Choosing moments to bound the energy of an eight-site piece of the triangular lattice in the Hubbard model

The sites, with one orbital each, lie on a triangular grid:

 1
   2   3   4
 5   6   7
           8

The 11 nearest-neighbour bonds are 1–2–3–4, 5–6–7–8, 2–5, 2–6, 3–6, 3–7 and 4–7. The Hamiltonian is H = −Σ tᵢⱼhᵢⱼ + U Σ nᵢ↑nᵢ↓, where hᵢⱼ = Σσ (c†ᵢσ cⱼσ + h.c.) hops along a bond. The hopping tᵢⱼ is −2 on 3–4 and 5–6, and −1 on the other bonds, with U = 3.

E₀ is the lowest energy of this finite lattice model with seven electrons. Which of 10 families of constraints raise a lower bound on it most cheaply?

Bounds are rounded outwards (lower ones down, upper ones up), and in the table of candidates, shares between 1.5% and 2% are rounded down. Unless stated otherwise, gaps and percentages come from the printed numbers.

The one-electron levels are −2.732, −2, −1.292, −1, 0.397, 0.732, 2 and 3.895, so seven free electrons leave an open shell, with one in the orbital at −1, at a total of −13.05. With the interaction, the best determinant found gives E₀ ≤ −8.4550, and a Lanczos vector of spin 1/2 over 3920 determinants gives E₀ ≤ −9.2169. Their difference, 0.7619, serves as the correlation energy.

A ground state chosen with total Sᶻ = ½ makes the matrix ⟨A†B⟩ positive semidefinite for A, B in any list of operators, and has ⟨A†(Σnᵢ − 7)⟩ = ⟨A†(Sᶻ − ½)⟩ = 0, so the least ⟨H⟩ under these conditions is a lower bound. The first list has 1, cᵢσ, nᵢ, nᵢ↑nᵢ↓, cᵢ↑cᵢ↓, the spins Sᵢ and their adjoints. Averaging over the symmetry (1↔8, 2↔7, 3↔6, 4↔5) leaves 208 unknown moments, and the bound is −12.9560. No state has the optimal moments found. They make site 3 empty, single and double with probabilities p₀ = 0.000, p₁ = 1.000 and p₂ = 0.000, for which Cauchy–Schwarz limits √(⟨h₂₃⟩² + ⟨h₃₄⟩² + ⟨h₃₆⟩² + ⟨h₃₇⟩²) to √(8p₁)(√p₀ + √p₂) = 0.00, yet they have √(0.738² + 1.664² + 0.241² + 0.365²) = 1.87.

At site 2 the equations of motion are
  [c₂↑, H] = c₁↑ + c₃↑ + c₅↑ + c₆↑ + 3n₂↓c₂↑,
  [n₂↓c₂↑, H] = 3n₂↓c₂↑ + (n₂↓c₁↑ − S⁻₂c₁↓ + c†₁↓c₂↑c₂↓) + (n₂↓c₃↑ − S⁻₂c₃↓ + c†₃↓c₂↑c₂↓) + (n₂↓c₅↑ − S⁻₂c₅↓ + c†₅↓c₂↑c₂↓) + (n₂↓c₆↑ − S⁻₂c₆↓ + c†₆↓c₂↑c₂↓).
They suggest some of these 10 candidates, each taken together with adjoints, spin-rotated images and i ↔ j:
- Hubbard operators: nᵢ↓cᵢ↑ on the 8 sites
- bond hops: c†ᵢσ cⱼσ′ on the 11 bonds
- spin-dressed electrons: Sᶻᵢcⱼ↑ + S⁻ᵢcⱼ↓ on the 11 bonds
- charge-dressed electrons: nᵢcⱼ↑ on the 11 bonds
- pair-dressed holes: c†ⱼ↓cᵢ↑cᵢ↓ on the 11 bonds
- spin-3/2 operators: S⁺ᵢcⱼ↓ on the 11 bonds
- assisted hops: Σσ (nᵢ,−σ − ½)c†ᵢσ cⱼσ on the 11 bonds
- distant spin dressings: Sᶻᵢcₖ↑ + S⁻ᵢcₖ↓ on the 11 pairs i, k two bonds apart
- two-site density matrices: ρ ⪰ 0 on the 11 bonds
- three-site density matrices: ρ ⪰ 0 on the 18 connected triples

Each round tries every candidate left. The table gives the share of the remaining gap that it closes, and in brackets the moments that it adds. Of those that close at least 2% and a third of the round's largest share, the best per added moment is kept. A row ends when its family is kept, and too large means over 3500 moments. We stop after six rounds. Figures for sets whose bounds aren't printed use unrounded values.

candidate | round 1 | round 2 | round 3 | round 4 | round 5 | round 6
Hubbard operators | 79% (88) | 71% (54)
bond hops | 77% (533) | 58% (511) | 12% (511) | 7% (418) | 3% (364) | 1.8% (338)
spin-dressed electrons | <0.1% (397) | 43% (363) | 56% (483)
charge-dressed electrons | 49% (358) | 23% (324) | 16% (432) | 30% (674)
pair-dressed holes | 51% (332) | 23% (310) | 19% (442) | 29% (698) | 32% (892)
spin-3/2 operators | <0.1% (589) | 4% (560) | 2% (680) | 19% (711) | 13% (925) | 10% (1139)
assisted hops | 51% (482) | 15% (448) | 0.1% (442) | 0.4% (418) | 0.3% (337) | <0.1% (298)
distant spin dressings | 0% (400) | 3% (400) | 11% (492) | 23% (873) | 21% (1118) | too large
two-site density matrices | 49% (34)
three-site density matrices | 74% (1553) | 50% (1519) | 33% (1485) | 20% (1232) | 16% (1006) | 18% (790)

round | added | moments | largest block | seconds for the kept set | E₀ ≥ | gap/correlation energy
1 | two-site density matrices | 242 | 12 | 0.2 | −11.1405 | 252%
2 | Hubbard operators | 296 | 12 | 0.2 | −9.7684 | 72%
3 | spin-dressed electrons | 779 | 19 | 0.9 | −9.4605 | 32%
4 | charge-dressed electrons | 1453 | 30 | 3.0 | −9.3868 | 22%
5 | pair-dressed holes | 2345 | 41 | 6.1 | −9.3331 | 15%
6 | three-site density matrices | 3135 | 41 | 15 | −9.3122 | 13%

The spin-dressed electrons work together with the two-site density matrices: they raise the bound by under 0.001 in round 1, but by 0.826 in round 2. Once the Hubbard operators are in, the gain from bond hops falls from 1.118 to 0.064. Leaving one family out of the final set multiplies its gap by 1.00 (two-site density matrices), 2.1 (Hubbard operators), 2.4 (spin-dressed electrons), 1.35 (charge-dressed electrons), 1.49 (pair-dressed holes) and 1.22 (three-site density matrices).

Here are some uncertified moments of the optima found, beside the symmetry-averaged trial state's. Spin correlations are left out where the energy needn't fix them yet.

moment | round 1 | round 2 | round 6 | trial state
⟨n₁⟩ | 0.621 | 0.788 | 0.763 | 0.705
⟨n₂⟩ | 0.881 | 0.831 | 0.836 | 0.793
⟨n₃⟩ | 1.015 | 0.965 | 0.977 | 1.005
⟨n₄⟩ | 0.983 | 0.915 | 0.923 | 0.997
⟨n₁↑n₁↓⟩ | 0.020 | 0.028 | 0.036 | 0.031
⟨n₂↑n₂↓⟩ | 0.028 | 0.089 | 0.098 | 0.088
⟨n₃↑n₃↓⟩ | 0.091 | 0.142 | 0.171 | 0.184
⟨n₄↑n₄↓⟩ | 0.075 | 0.091 | 0.125 | 0.174
⟨h₁₂⟩ | −0.999 | −1.200 | −1.240 | −1.201
⟨h₂₃⟩ | −1.088 | −0.766 | −0.752 | −0.741
⟨h₂₅⟩ | −0.601 | −0.496 | −0.406 | −0.462
⟨h₂₆⟩ | −0.463 | −0.425 | −0.392 | −0.249
⟨h₃₄⟩ | −1.483 | −1.438 | −1.501 | −1.650
⟨S₁·S₂⟩ | – | – | −0.276 | −0.232
⟨S₂·S₃⟩ | – | – | −0.090 | −0.082
⟨S₂·S₅⟩ | – | – | −0.017 | −0.022
⟨S₂·S₆⟩ | – | – | −0.004 | 0.004

The mean occupations per one-electron orbital, each rounded on its own, are:

level | round 1 | round 2 | round 6 | trial state
−2.732 | 1.984 | 1.952 | 1.950 | 1.945
−2.000 | 1.902 | 1.871 | 1.901 | 1.916
−1.292 | 1.880 | 1.418 | 1.471 | 1.833
−1.000 | 0.988 | 1.287 | 1.266 | 0.948
0.397 | 0.165 | 0.275 | 0.197 | 0.157
0.732 | 0.041 | 0.156 | 0.125 | 0.114
2.000 | 0.017 | 0.030 | 0.058 | 0.053
3.895 | 0.023 | 0.011 | 0.031 | 0.034

With the multipliers checked in interval arithmetic, the families kept give −9.3122 ≤ E₀ ≤ −9.2169. For other values of U, here is the bracket with the first list and Hubbard operators, and the share of it that one more family closes.

U | −8 | −2 | 1 | 2 | 4 | 8 | 16
E₀ ≤ | −30.774 | −16.645 | −11.552 | −10.276 | −8.435 | −6.591 | −5.201
E₀ ≥ | −32.355 | −16.990 | −11.681 | −10.730 | −9.472 | −8.260 | −7.372
bond hops | 22% | 40% | 31% | 34% | 26% | 24% | 18%
spin-dressed electrons | 22% | 44% | 73% | 73% | 67% | 70% | 71%
charge-dressed electrons | 40% | 56% | 49% | 38% | 31% | 35% | 45%
pair-dressed holes | 35% | 48% | 51% | 38% | 21% | 14% | 7%
spin-3/2 operators | 2% | 7% | 18% | 11% | 4% | 2% | 1%
assisted hops | 8% | 3% | 2% | 11% | 19% | 34% | 52%
distant spin dressings | 6% | 11% | 28% | 17% | 11% | 14% | 12%
two-site density matrices | 22% | 33% | 32% | 34% | 31% | 38% | 54%
three-site density matrices | 55% | 58% | 51% | 57% | 56% | 62% | 70%